Bounds from closed walks for the Hubbard model on the Lieb ladder at n = 1

Spin-½ electrons move on an infinite one-dimensional lattice with sites A, B, C, D and E in each cell. Each cell's bonds, with the far end's cell offset in brackets, are of two types:
  α: A–C, B–D, C–A(1), D–B(1)
  β: A–E, B–E
Coordination numbers are 3 for A and B, and 2 for C, D and E.

  H = −Σ_bonds t T_ij + Σ_sites U d_i,

with T_ij = Σ_σ (c†_iσ c_jσ + h.c.), n_i = n_i↑ + n_i↓ and d_i = n_i↑ n_i↓. Here t = 1 and U = 6. There is n = 1 electron per site, and e is the ground-state energy per site. What do closed walks prove about e and ⟨d⟩?

Bounds are rounded outwards (lower ones down, upper ones up). Gaps come from the printed bounds, as does the percentage after “at least”, which is rounded down.

The Langer–Mattis bound. The lattice is bipartite, with A and B on one side and C, D and E on the other, so averaging over particle–hole conjugation makes every ⟨n_iσ⟩ = ½. Then b_iσ = (2n_i,−σ − 1)c_iσ has {b, b†} = 1 and ⟨{c, b†}⟩ = 0, so c and b obey Pauli's principle as two orbitals would. Since d = (c†b + b†c)/4 + n_σ/2, H is quadratic in them apart from U/4 per site, and a level ε of the hopping matrix gives the block [[ε, 0.75], [0.75, 0]] for each spin. Filling the negative levels gives
  e ≥ 1.5 − avg √(ε² + 2.25),
where avg is the mean over that matrix's spectrum. The Fermi sea in a staggered magnetic field ±Δ has ⟨d_i⟩ = ¼ − m_i², m_i being its staggered shift of ⟨n_i↑⟩. With |U|m² ≥ 2Δm − Δ²/|U|,
  e ≤ 1.5 + Δ²/6 − avg √(ε² + Δ²).

At wave number k the levels solve ε⁵ − (6 + 4 cos k)ε³ + (10 + 12 cos k + 2 cos 2k)ε = 0. Let w count the walks of j steps to each site. Then Σw², averaged over the start, is M_2j = avg ε^2j.
  From A (and likewise B), by j:
    1: 1 on C(−1), C, E. Σw² = 3.
    2: 3 on A; 1 on A(−1), B, A(1). Σw² = 12.
    3: 4 on C(−1), C, E; 1 on C(−2), D(−1), E(−1), D, C(1), E(1). Σw² = 54.
    4: 12 on A; 6 on A(−1), B, A(1); 2 on B(−1), B(1); 1 on A(−2), A(2). Σw² = 262.
    5: 18 on C(−1), C, E; 8 on D(−1), E(−1), D, E(1); 7 on C(−2), C(1); 2 on D(−2), D(1); 1 on C(−3), E(−2), C(2), E(2). Σw² = 1338.
    6: 54 on A; 34 on B; 33 on A(−1), A(1); 18 on B(−1), B(1); 9 on A(−2), A(2); 3 on B(−2), B(2); 1 on A(−3), A(3). Σw² = 7080.
  From C (and likewise D), by j:
    1: 1 on A, A(1). Σw² = 2.
    2: 2 on C; 1 on C(−1), E, C(1), E(1). Σw² = 8.
    3: 4 on A, A(1); 1 on A(−1), B, B(1), A(2). Σw² = 36.
    4: 8 on C; 5 on C(−1), E, C(1), E(1); 2 on D; 1 on C(−2), D(−1), E(−1), D(1), C(2), E(2). Σw² = 174.
    5: 18 on A, A(1); 8 on B, B(1); 7 on A(−1), A(2); 2 on B(−1), B(2); 1 on A(−2), A(3). Σw² = 884.
    6: 36 on C; 26 on E, E(1); 25 on C(−1), C(1); 16 on D; 10 on D(−1), D(1); 9 on E(−1), E(2); 8 on C(−2), C(2); 2 on D(−2), D(2); 1 on C(−3), E(−2), C(3), E(3). Σw² = 4656.
  From E, by j:
    1: 1 on A, B. Σw² = 2.
    2: 2 on E; 1 on C(−1), D(−1), C, D. Σw² = 8.
    3: 4 on A, B; 1 on A(−1), B(−1), A(1), B(1). Σw² = 36.
    4: 8 on E; 5 on C(−1), D(−1), C, D; 2 on E(−1), E(1); 1 on C(−2), D(−2), C(1), D(1). Σw² = 176.
    5: 18 on A, B; 8 on A(−1), B(−1), A(1), B(1); 1 on A(−2), B(−2), A(2), B(2). Σw² = 908.
    6: 36 on E; 26 on C(−1), D(−1), C, D; 16 on E(−1), E(1); 9 on C(−2), D(−2), C(1), D(1); 2 on E(−2), E(2); 1 on C(−3), D(−3), C(2), D(2). Σw² = 4848.
So M_2 = (2 × 3 + 2 × 2 + 2)/5 = 2.4, M_4 = (2 × 12 + 2 × 8 + 8)/5 = 9.6, M_6 = (2 × 54 + 2 × 36 + 36)/5 = 43.2, M_8 = (2 × 262 + 2 × 174 + 176)/5 = 209.6, M_10 = 1070.4 and M_12 = 5664.

In x = ε², the square root has negative even derivatives and positive odd ones. So Gauss's quadrature overestimates its mean, and Radau's, with an extra node at x = 0, underestimates it.
  One Gauss node, at M_2: e ≥ 1.5 − √(2.4 + 2.25) ≥ −0.6564.
  One Radau node, at M_4/M_2 = 4 with weight M_2²/M_4 = 0.6, and Δ = 2.6: 1.5 + 169/150 − (0.4) × 2.6 − (0.6)√(4 + 6.76) gives e ≤ −0.3814.
More nodes are zeros of the orthogonal polynomials P_(j+1) = εP_j − a_j P_(j−1), with a_j = 2.4, 1.6, 1.25, 29/12, 80/87, 1139/580. Each sum is of weight × square root, and its bound is certified from unrounded values.
  Gauss, to M_6: 4x² − 21x + 12 = 0 at 0.65253 and 4.59747; 0.55704 × 1.70368 + 0.44296 × 2.61677 ≈ 2.10814, so e ≥ −0.6082.
  Radau, to M_8, Δ = 2.6: 3x² − 23x + 38 = 0 at 2.40933 and 5.25733; 0.30526 × 2.60000 + 0.43977 × 3.02809 + 0.25497 × 3.46660 ≈ 3.00922, so e ≤ −0.3825.
  Gauss, to M_10: 87x³ − 747x² + 1522x − 240 = 0 at 0.17190, 2.92173 and 5.49257; 0.37274 × 1.55625 + 0.43152 × 2.27414 + 0.19574 × 2.78255 ≈ 2.10607, so e ≥ −0.6061.
  Radau, to M_12, Δ = 2.6: 60x³ − 633x² + 1953x − 1658 = 0 at 1.39970, 3.48443 and 5.66587; 0.27479 × 2.60000 + 0.22000 × 2.85652 + 0.35316 × 3.20069 + 0.15205 × 3.52503 ≈ 3.00922, so e ≤ −0.3825.
Walks of 16, 24 or 32 steps give −0.6060 ≤ e ≤ −0.3825, in <0.1 s. By Radau's rule the lower formula is at most −0.6059.

Anderson's bound instead spreads one cell of H − μN over equivalent terms of an operator h on the sites A0 C0 A1 B1 C1 E1, numbered from 1, and takes its lowest level over all particle numbers. Sites are named by position, so B1 is site B of cell 1. The best weights, at μ = 3, round to
  h = −0.63 T_12 − 2.02 T_23 − 1.35 T_35 − 1.65 T_36 − 0.35 T_46 − 0.31 d_1 + 12.46 d_3 − 0.15 d_4 + 9.9 d_2 + 2.1 d_5 + 6 d_6 + 0.15 n_1 − 6.23 n_3 + 0.08 n_4 − 4.95 n_2 − 1.05 n_5 − 3 n_6.
With 0, 1, 2, … electrons the lowest levels are about 0.00, −8.25, −13.75, −16.52, −17.60, −17.657, −17.657, −17.656, −17.60, −16.52, −13.75, −8.25, 0.00. The proved minimum gives e ≥ [−17.6574 + 3 × 5]/5 ≥ −0.5315.
Below, U varies, and the best bounds' gap is relative to |upper bound|.
U | Langer–Mattis | cluster | upper bound | gap
1.5 | −1.0425 | −1.0894 | −0.9520 | 9.5%
3 | −0.8547 | −0.8497 | −0.6736 | 26%
6 | −0.6060 | −0.5315 | −0.3825 | 39%
12 | −0.3640 | −0.2759 | −0.1977 | 40%
24 | −0.1948 | −0.1378 | −0.0997 | 38%
The cluster is better at U = 3, 6, 12 and 24. At large U the two formulas tend to −4.8/|U| and −2.4/|U|.

At U = 6, a matrix-product state of bond dimension 100 improves the upper bound to −0.4626, so at least 35% of the gap between the two 32-step bounds lies on the upper side. Thus −0.5315 ≤ e ≤ −0.4626. The lower bound comes from the cluster, as worked above. Since e is concave in U with slope ⟨d⟩, the chord to U = 12 gives ⟨d⟩ ≥ (−0.2759 + 0.4626)/6 ≥ 0.031, and that to U = 1.5 gives ⟨d⟩ ≤ (−0.4626 + 1.0425)/4.5 ≤ 0.129. Uncertified, the lower formula's slope is 0.063, and the best trial state has 0.063.